Random isotopes in a harmonic triangular lattice: the zero-point energy

Atoms of mass 1 on an infinite triangular lattice move in two dimensions. A spring along the unit vector d costs ½K(d·(x_i − x_j))², with K = 4 to first neighbours (3 springs per atom) and K = 1 to second neighbours (3 springs per atom). Independently, with probability 1/2, each atom has its mass multiplied by 3.
Bound the quantum ground-state energy per atom, e, with ħ = 1.

Bounds and ranges, including those in percent, are rounded outwards (lower ends down, upper ends up). Gaps and other percentages come from the printed bounds.

Let ξ = 1 or 1/3 be the factor on an atom's inverse mass, so that ξ_k = ⟨ξᵏ⟩ = 2/3, 5/9, 14/27, 41/81. With D the force-constant matrix in mass-weighted coordinates, e = ½ tr √D per atom. This is 3.72502 to 3.72528 if every ξ = 1, and 2.15064 to 2.15079 if every ξ = 1/3. It is jointly concave in the ξ's and, as a trace norm, jointly convex in their square roots. By Jensen's inequality, the uniform crystal with ξ = 2/3 gives e ≤ 3.0417, and that with ξ = 0.622 ≤ ⟨√ξ⟩² gives e ≥ 2.9378. The latter is also the energy of two pure domains, up to rounding.

At most μ₀ = 2 modes per atom can have ω > 0. The moments μ_k = tr Dᵏ per atom are sums over closed walks on the atoms. Staying has the matrix weight Σ K ddᵀ/m, and stepping along a spring −K ddᵀ/m. Using one atom j times brings a factor ξ_j:
μ₁ = 30ξ₁ = 20
μ₂ = 450ξ₂ + 102ξ₁² = 886/3
μ₃ = 6750ξ₃ + 4590ξ₁ξ₂ − (237/2)ξ₁³ = 46484/9
μ₄ = 101250ξ₄ + 91800ξ₁ξ₃ + 47442ξ₂² + 210ξ₁²ξ₂ + (2499/2)ξ₁⁴ = 2643964/27

Now 2e sums ω over the modes, and μ_k sums ω²ᵏ. By Hölder's inequality, e ≤ ½√(μ₀μ₁) ≤ 3.1623 and e ≥ ½√(μ₁³/μ₂) ≥ 2.6023. Polynomials that are nonnegative for ω ≥ 0 and have no odd power beyond ω, summed over the modes, do better:
(ω − 2)²(ω − 4)²(ω² + 12ω + 44) = ω⁶ − 48ω⁴ + 1200ω² − 3456ω + 2816 ≥ 0, so 6912e ≤ 2816μ₀ + 1200μ₁ − 48μ₂ + μ₃, or e ≤ 2.9834.
ω(ω − 3)²(ω − 5)²(79ω³ + 1264ω² + 7201ω + 15360) = 79ω⁸ − 5597ω⁶ + 145549ω⁴ − 2066175ω² + 3456000ω ≥ 0, so 6912000e ≥ 2066175μ₁ − 145549μ₂ + 5597μ₃ − 79μ₄, or e ≥ 2.8226.

Such polynomials with n double roots need the moments up to μ_2n, and the best roots are Gauss nodes. The moments are exact, from an expansion in the fluctuations of ξ with the listed number of terms.
n | μ_2n/μ_(2n−1) | terms | e ≥ | e ≤ | gap/upper bound | seconds from n − 1 to n
2 | 19.0 | 3618 | 2.855 | 2.976 | 4.1% | 0.01
3 | 20.4 | 44358 | 2.911 | 2.956 | 1.5% | 0.1
4 | 21.2 | 493134 | 2.9266 | 2.9486 | 0.75% | 2
The moments haven't caught up with the lower bound from uniform crystals, and 2.9378 ≤ e ≤ 2.9486.

The random mixture lies at most 0.37% above two pure domains. At other probabilities, with n = 3 or the domains for the lower bound:
probability | μ₁ | μ₂ | e ≥ | e ≤ | excess over domains
0.1 | 28 | 37414/75 | 3.5675 (domains) | 3.5781 | at most 0.30%
0.25 | 25 | 2525/6 | 3.3314 (domains) | 3.3455 | at most 0.43%
0.75 | 15 | 175.5 | 2.5442 (domains) | 2.5608 | at most 0.66%
0.9 | 12 | 106.32 | 2.3080 (domains) | 2.3204 | at most 0.54%